A Delsarte–Yudin test of the axes through a Reed–Solomon code of length 4 and dimension 3 over GF(7) as a ground state of 1/(r² + 1) on ℝP²³

N = 343 undirected axes in ℝ²⁴ act as classical particles. Two at an angle θ have the distance r = sin θ. The energy E sums 1/(r² + 1) over all 58653 pairs, and E₀ is its minimum. The candidate is the axes through the values of all polynomials of degree below 3 over GF(7) at 4 fixed points, with each symbol replaced by a vertex of a regular simplex in ℝ⁶ centred at 0 and the whole vector normalized.

Bounds are rounded outwards (lower ones down, upper ones up). Unlike other decimals, differences from a bound (also as percentages) use its printed value.

Words that differ in w places have the inner product 1 − (7/24)w. Any 3 symbols determine a word, so inclusion–exclusion counts its partners as 36 at w = 2, 120 at w = 3, 186 at w = 4. For axes these inner products are squared.

With t = cos²θ, a pair has f(t) = 1/(2 − t). The zonal polynomials of ℝP²³ are P₁ = (24t − 1)/23, P₂ = (728t² − 156t + 3)/575, P₃ = (1792t³ − 840t² + 84t − 1)/1035, P₄ = (78336t⁴ − 60928t³ + 13440t² − 840t + 7)/30015, P₅ = (1323008t⁵ − 1488384t⁴ + 548352t³ − 76160t² + 3360t − 21)/310155, … Decimals are calculated from unrounded values, and then rounded.
t | partners n | f | P₁ | P₂ | P₃ | P₄ | P₅
1/64 | 120 | 64/127 | −5/184 | 379/294400 | 13/117760 | −0.00010233 | 4.8075×10⁻⁵
1/36 | 186 | 36/71 | −1/69 | −5/3726 | 211/301806 | −13/54027 | 7.8853×10⁻⁵
25/144 | 36 | 144/263 | 19/138 | −5549/1490400 | −0.0022781 | 0.00061976 | −2.3443×10⁻⁵
So E/N = ½ Σ n f = 87.246663. The candidate's structure factors S_k = 1 + Σ n P_k are S₁ = 0, S₂ = 765919/993600, S₃ = 1.0613, S₄ = 0.96528, S₅ = 1.0196, so it's a 1-design. Any configuration's S_k are sums of squares, and for h = Σ c_k P_k,
2E/N = 343c₀ − h(1) + Σ n (f − h) + Σ_(k≥1) c_k S_k.
A bound needs h ≤ f and c₁, c₂, … ≥ 0.

Interpolating f at its own 1/64, 1/64, 1/36, 1/36, 25/144, 25/144 gives Newton coefficients 64/127, 4096/16129, 0.12876465, 0.065289119, 0.035747655, 0.01957286, and h = 0.51107855 + 0.26901923 P₁ + 0.12779722 P₂ + 0.055092955 P₃ + 0.020180897 P₄ + 0.0045884987 P₅. It proves E₀/N ≥ 87.1560, and misses the candidate by (c₂S₂ + c₃S₃ + c₄S₄ + c₅S₅)/2 ≈ 0.091.

In an ideal 2-design, the 342 partners would have Σt = 319/24, Σt² = 135/208. Radau quadrature puts them at 0 and the root of 8294t − 405, that is at 0, 0.0488, with weights 69.8, 272.2. Let h touch f nearby. The divided differences of f at 0, 1/15, 1/15 are
order 0: 1/2, 15/29, 15/29
order 1: 15/58, 225/841
order 2: 225/1682
Newton's products expand as
t = 1/24 + (23/24) P₁
t(t − 1/15) = 19/9360 + (713/5040) P₁ + (575/728) P₂
So h = 178793/349856 + (50255/188384) P₁ + 0.10565571 P₂. The slack f − h = (225/1682)t(t − 1/15)²/(2 − t) is nonnegative on [0, 1). Hence E₀/N ≥ (343c₀ − h(1))/2 = (343 × 178793/349856 − 743/841)/2, and
87.2028 ≤ E₀/N ≤ 87.2467.

These bounds differ by 0.0439, which is 30% of the 0.148 saved over random positions. Of the slack, 0.4% comes from t = 1/64, 0.6% from t = 1/36, 6.0% from t = 25/144 and 93.0% from S₂.

Lower degrees give 87.194 (degree 1, contacts at 0.039).